The best shape of cluster for the Hubbard model on the stacked honeycomb lattice at n = 1

Spin-½ electrons move on an infinite three-dimensional lattice with sites A and B in each cell. Each cell's bonds, with the far end's cell offset in brackets, are of two types:
  α: A–B, B–A(1,0,0), B–A(0,1,0)
  β (between layers): A–A(0,0,1), B–B(0,0,1)
Each site has five bonds.

  H = −Σ_bonds t T_ij + Σ_sites (U/2) q_i²,

with T_ij = Σ_σ (c†_iσ c_jσ + h.c.) and q_i = n_i − 1. Here t = 1 and U = 1. There is n = 1 electron per site, and e is the ground-state energy per site.

Which of these clusters of six sites gives the highest lower bound on e? Sites are named by position, so B100 is site B of cell (1,0,0).
  (a) A000 B000 A001 A002 A003 A004
  (b) A000 B000 A001 A002 B002 B003
  (c) A000 B000 B001 A010 B010 A101
  (d) A001 B001 B002 A010 A011 A102
  (e) B000 A001 B001 B002 A011 A101
  (f) A000 B000 A001 B001 A002 A003
  (g) A000 B000 A001 B001 A010 A100
  (h) A000 B000 A001 B001 A010 A011
  (i) A000 B000 A001 B001 A002 B002

Bounds are rounded outwards (lower ones down, upper ones up), and a tiny safety margin can shift even round values. Gaps come from the printed numbers.

Averaging a ground state over the lattice's symmetries keeps its energy and gives equivalent terms equal means. All sites are equivalent. So if a cluster operator h has the same total coefficient, for each type of term, as one cell of H, then 2e = ⟨h⟩, which is at least the lowest level λ of h over all sectors of particle number and Sᶻ. Particle–hole symmetry makes a chemical potential unnecessary. A cluster's means refer to the lowest state of h, or to a mixture if there are several. A cell has three α bonds and two β bonds, so with the sites numbered as listed, equal weights are:
cluster | bonds | shape | weight of a bond (α, β) | of a site
(a) | α 12, β 13 34 45 56 | path | 3, 1/2 | 1/3
(b) | α 12 45, β 13 34 56 | path | 3/2, 2/3 | 1/3
(c) | α 12 24 36 45, β 23 | tree | 3/4, 2 | 1/3
(d) | α 12 25 36, β 23 45 | tree | 1, 1 | 1/3
(e) | α 23 35 36, β 13 34 | star | 1, 1 | 1/3
(f) | α 12 34, β 13 24 35 56 | 4-ring, two dangling sites | 3/2, 1/2 | 1/3
(g) | α 12 25 26 34, β 13 24 | 4-ring, two dangling sites | 3/4, 1 | 1/3
(h) | α 12 25 34 46, β 13 24 56 | two 4-rings | 3/4, 2/3 | 1/3
(i) | α 12 34 56, β 13 24 35 46 | two 4-rings | 1, 1/2 | 1/3

Upper bounds come from trial states. Uncorrelated sites, filled at random so as to minimize just the on-site terms, have energy 0. A Hartree–Fock state with no appreciable local spins and about equal densities on all sites gives e ≤ −1.5749. Separate rods holding 7/10 of the bonds, in matrix-product states of bond dimension 50, give e ≤ −1.2109. A gap is the distance from a lower bound to −1.5749, relative to the energy 1.5749 gained over the uncorrelated sites.

N lists the particle numbers in one optimal mixture, with uncertified probabilities.
cluster | equal weights | optimized weights | gap | N | seconds
(a) | −3.9167 | −3.3637 | 114% | 3 (0.04), 5 (0.02), 6 (0.81), 7 (0.11), 9 (0.01), others (0.01) | 0.5
(b) | −3.3842 | −3.3186 | 111% | 6 | 0.3
(c) | −3.1245 | −2.6762 | 70% | 3 (0.085), 4 (0.010), 5 (0.011), 6 (0.775), 7 (0.011), 8 (0.010), 9 (0.096), others (0.002) | 0.5
(d) | −3.2080 | −2.6762 | 70% | 5 (0.04), 6 (0.33), 7 (0.62), others (0.01) | 0.5
(e) | −2.1215 | −2.0001 | 27% | 3 (0.019), 4 (0.099), 5 (0.210), 6 (0.338), 7 (0.209), 8 (0.098), 9 (0.020), others (0.007) | 0.2
(f) | −3.3265 | −2.7625 | 75% | 4 (0.01), 5 (0.43), 6 (0.12), 7 (0.43), 8 (0.01) | 0.5
(g) | −2.4546 | −2.2643 | 44% | 4 (0.042), 5 (0.143), 6 (0.631), 7 (0.142), 8 (0.042) | 0.4
(h) | −2.5472 | −2.4262 | 54% | 6 | 0.2
(i) | −2.7618 | −2.7615 | 75% | 6 | 0.2

Cluster (e) is best either way. More bonds do not settle it: (h) has 7, against 5 in (e). Reweighting helps (f) most, by 0.5640.

The weights of (a) round to
  h = −3 T_12 − 2 T_13 + 0.85 q_1² + 0.19 q_2² − 0.04 q_3².
With 0, 1, 2, … electrons the lowest levels are about 1.00, −3.11, −6.728, −6.728, −6.728, −6.728, −6.728, −6.728, −6.728, −6.728, −6.728, −3.11, 1.00. The proved minimum gives e ≥ −6.7281/2 ≥ −3.3641. A separate certificate, not shown, has less rounded coefficients, and its own minimum over all particle numbers gives −3.3637.

The weights of (g) round to
  h = −1.25 T_12 − 1.01(T_25 + T_26)/2 − 0.74 T_34 − 0.74 T_13 − 1.26 T_24 + 0.75 q_2² + 0.25 q_3².
The levels are about 1.00, −1.51, −3.74, −4.19, −4.529, −4.529, −4.529, −4.529, −4.529, −4.19, −3.74, −1.51, 1.00. The proved minimum gives e ≥ −4.5287/2 ≥ −2.2644. A separate certificate with less rounded coefficients gives −2.2643.

For (e), h is the sum over rows of the coefficient times the average of the operators.
operators | equal share | mean at equal shares (uncertified) | optimized coefficient, rounded
q_i², total 1:
  q_1², q_4² | 1/3 | 0.17 | 0
  q_2², q_5², q_6² | 1/2 | 0.17 | 0
  q_3² | 1/6 | 0.49 | 1
The terms that leave no choice add −3(T_23 + T_35 + T_36)/3 − 2(T_13 + T_34)/2.
The levels are about 1.00, −1.79, −4.000, −4.000, −4.000, −4.000, −4.000, −4.000, −4.000, −4.000, −4.000, −1.79, 1.00. The proved minimum gives e ≥ −4.0001/2 ≥ −2.0001. Equal weights let ⟨q_3²⟩ exceed ⟨q_2²⟩ by 0.32, and the optimum brings both to about 0.44.

The gap 0.4252 of (e) splits among the terms of H by the difference of their uncertified means:
term | coefficient per site | mean in the bound | in the best trial state | part of the gap
T_ij on α bonds | −1.5 | 0.8889 | 0.7741 | 0.172
T_ij on β bonds | −1 | 0.8889 | 0.6637 | 0.225
q_i² | 0.5 | 0.4445 | 0.5000 | 0.028

Two shapes can share H, each adding its own λ. Pairing (e) with (a), (b), (c), (d), (f), (g), (h) or (i) gains nothing at this precision.

Result: −2.0001 ≤ e ≤ −1.5749, a gap of 27%. The lower bound comes from cluster (e), as worked above.

With U set to zero, the optimized bounds become (a) −3.6056, (b) −3.5616, (c) −2.9155, (d) −2.9155, (e) −2.2361, (f) −3.0001, (g) −2.5001, (h) −2.6667 and (i) −3.0001, so the lead is unchanged.